Finite-size gap criteria for a 5-state chain with a matrix-product ground state

On an infinite chain with the states |0⟩, |1⟩, |2⟩, |3⟩, |4⟩, Ω has amplitudes ⋯A(s₁)A(s₂)⋯, where
A(0) = [[0,1,0], [0,0,−2], [−1,0,0]]
A(1) = [[0,1,0], [0,0,−1], [2,0,0]]
A(2) = [[0,0,1], [−1,0,0], [0,−1,0]]
A(3) = [[0,0,2], [1,0,0], [0,1,0]]
A(4) = [[1,0,0], [0,−1,0], [0,0,1]]
In H = Σhᵢ, each h projects 2 adjacent sites on the kernel of their density matrix in Ω. Bound the bulk gap Δ.

All bounds are rounded outwards (lower ones down, upper ones up). The percentage width comes from the printed bounds, as does the percentage after “at least”, which is rounded down.

The entries of A(s₁)A(s₂) give the 2-site states that occur in Ω:
(1,1): −|02⟩ + |03⟩ − |12⟩ + |13⟩ − |20⟩ + 2|21⟩ − 2|30⟩ + 4|31⟩ + |44⟩
(1,2): −|04⟩ − |14⟩ − |22⟩ + |23⟩ − 2|32⟩ + 2|33⟩ + |40⟩ + |41⟩
(1,3): −2|00⟩ − |01⟩ − 2|10⟩ − |11⟩ + |24⟩ + 2|34⟩ + |42⟩ + 2|43⟩
(2,1): 2|00⟩ − 4|01⟩ + |10⟩ − 2|11⟩ − |24⟩ + |34⟩ + |42⟩ − |43⟩
(2,2): 2|02⟩ − 2|03⟩ + |12⟩ − |13⟩ − |20⟩ − |21⟩ + |30⟩ + |31⟩ + |44⟩
(2,3): −2|04⟩ − |14⟩ − |22⟩ − 2|23⟩ + |32⟩ + 2|33⟩ + 2|40⟩ + |41⟩
(3,1): −|04⟩ + 2|14⟩ + |22⟩ − |23⟩ − |32⟩ + |33⟩ − |40⟩ + 2|41⟩
(3,2): −|00⟩ − |01⟩ + 2|10⟩ + 2|11⟩ + |24⟩ − |34⟩ − |42⟩ + |43⟩
(3,3): −|02⟩ − 2|03⟩ + 2|12⟩ + 4|13⟩ + 2|20⟩ + |21⟩ − 2|30⟩ − |31⟩ + |44⟩
They span 9 of 25 dimensions. Products of length 2 span all 3×3 matrices and 3 sites have exactly 9 zero-energy states. So on any longer stretch those differ only by their end indices, and Ω is the infinite chain's only one. The range of h is the orthogonal complement, spanned by these vectors:
|11⟩ − |24⟩ + |34⟩; |24⟩ + |34⟩ − |42⟩ − |43⟩; |11⟩ + |24⟩ + 2|42⟩ − |43⟩; |00⟩ − |01⟩ − 2|10⟩ + |11⟩ − 2|42⟩; 2|00⟩ + |01⟩ + |10⟩ + 2|24⟩ + |34⟩ + |42⟩ + |43⟩
|02⟩ − |30⟩ − |44⟩; |02⟩ + |03⟩ + |20⟩ + |44⟩; |03⟩ + |12⟩ + |13⟩ − |20⟩ + |30⟩; |02⟩ − |20⟩ + 2|21⟩ − |31⟩; |03⟩ + 2|12⟩ − |13⟩ − |30⟩; |02⟩ + 2|20⟩ + |21⟩ + |30⟩ + |31⟩ − |44⟩
|22⟩ + |33⟩ − |41⟩; |23⟩ + |32⟩ + |41⟩; |04⟩ − |14⟩ + 2|22⟩ + |40⟩ + |41⟩; |04⟩ − |14⟩ − |22⟩ − |23⟩ + |33⟩ − 2|40⟩; |04⟩ + 2|14⟩ − |22⟩ + |33⟩ + |40⟩ − |41⟩

H² is H plus anticommutators, and only those of overlapping terms can be negative. Projectors obey {h₁,h₂} ≥ −c(h₁ + h₂), where c² is the largest eigenvalue x < 1 of h₁h₂. Its distinct blocks with such an x above 0:
On the 41 states connected to |000⟩ h₁ and h₂ have ranks 26 and 26; x = 0.715
On the 42 states connected to |002⟩ h₁ and h₂ have ranks 27 and 27; x = 0.563
On the 42 states connected to |004⟩ h₁ and h₂ have ranks 27 and 27; x = 0.521
So c ≤ 0.846: H² ≥ (1 − 2c)H has coefficient −0.692 and fails.

Finite-size criteria. Let εₘ be the least nonzero level of m consecutive terms. Here ε₃ ≥ 0.1842, so for weights wⱼ the translates of (Σwⱼhⱼ)² sum to at least ε₃(Σwⱼ)²H/3, by Cauchy–Schwarz. That sum counts the products of terms n apart with weight qₙ = Σwⱼwⱼ₊ₙ. Compared with q₁H², it lacks only products of commuting terms, which are ≥ 0, and h² = h bounds its excess.
Knabe's flat weights: w = (1, 1, 1), q = (3, 2, 1), so 2H² + H ≥ (3²/3)·0.1842H, which is empty unless ε₃ > 1/3.
Gosset and Mozgunov's j(m + 1 − j): w = (3, 4, 3), q = (34, 24, 9), so 24H² + 10H ≥ (10²/3)·0.1842H, which is empty unless ε₃ > 3/10.

The transfer map E(X) = ΣA(s)XA(s)ᵀ is [[1,2,5], [2,1,5], [5,2,1]] on X₁₁,X₂₂,X₃₃ and [[−1,−3,1], [2,−1,0], [1,1,1]] on X₁₂,X₂₃,X₃₁ (likewise transposed). From (x + 4)(x + 1)(x − 8)(x³ + x² + 4x − 10)² = 0 its top eigenvalue is λ = 8, with left eigenvector L = diag(13, 8, 15) and right R = diag(1, 1, 1). The next in modulus is −4, so the correlation length is 1.44.

One site has density matrix [[60,−1,0,0,0], [−1,81,0,0,0], [0,0,36,3,0], [0,0,3,75,0], [0,0,0,0,36]]/288. A single mode Σₓe^(ikx)(Oₓ − ⟨O⟩)Ω is orthogonal to Ω, so Δ is at most its energy f/S, where f and S are the Fourier sums over all x of ⟨O₀†HOₓ⟩ and of the connected Cₓ = ⟨O₀†Oₓ⟩. Cₓ and S come from unrounded values. The 9 best distinct bounds from the |s⟩⟨t|, with k the best multiple of π/2 or π/3 for each O:
O | ⟨O⟩ | C₀, C₁, C₂ | f | k | S | Δ ≤
|0⟩⟨3| | 0 | 25/96, 1/128, −119/9216 | 0.2720 + 0.03509 cos k | 2π/3 | 0.2727 | 0.934
|0⟩⟨4| | 0 | 1/8, −5/384, 23/3072 | 0.1425 − 0.004100 cos k | π | 0.1637 | 0.896
|1⟩⟨0| | −1/288 | 0.208, −0.0156, 0.00997 | 0.2329 + 0.01718 cos k | π | 0.2807 | 0.769
|1⟩⟨1| | 9/32 | 207/1024, −103/3072, 103/6144 | 0.2331 − 0.0005550 cos k | π | 0.3363 | 0.695
|1⟩⟨2| | 0 | 1/8, −1/576, −53/4608 | 0.13008 − 0.013477 cos k | π/2 | 0.14833 | 0.877
|1⟩⟨4| | 0 | 1/8, 13/768, 35/9216 | 0.131 + 0.0234 cos k | 0 | 0.169 | 0.914
|3⟩⟨2| | 1/96 | 0.125, −109/9216, 125/9216 | 0.1397 + 0.01304 cos k | π | 0.2072 | 0.612
|3⟩⟨3| | 25/96 | 0.193, −229/9216, 61/4608 | 0.2466 − 0.006173 cos k | π | 0.2957 | 0.855
|3⟩⟨4| | 0 | 1/8, 29/2304, 65/18432 | 0.1386 + 0.005490 cos k | 0 | 775/4784 | 0.890
Optimizing a plane wave of one tensor B that replaces the A's on 1, 2, 3 sites (36, 180, 900 parameters, 6 s) gives Δ ≤ 0.149, 0.137, 0.136 at k = π.

The lower bounds from each length follow, but no length makes a finite-size criterion positive. A semidefinite program also finds a γ for which H² − γH splits into positive m-term pieces and positive distant products, so Δ ≥ γ.
m | largest matrix | εₘ ≥ | unknowns in the program | γ | seconds
2 | 42 | 0.1542 | 51 | fails (≈ −0.32) | 0.08
3 | 209 | 0.1842 | 2301 | 0.108 | 7

So 0.108 ≤ Δ ≤ 0.136, a width of 21% of the upper bound. The level ε₃ exceeds Δ by at least 35%.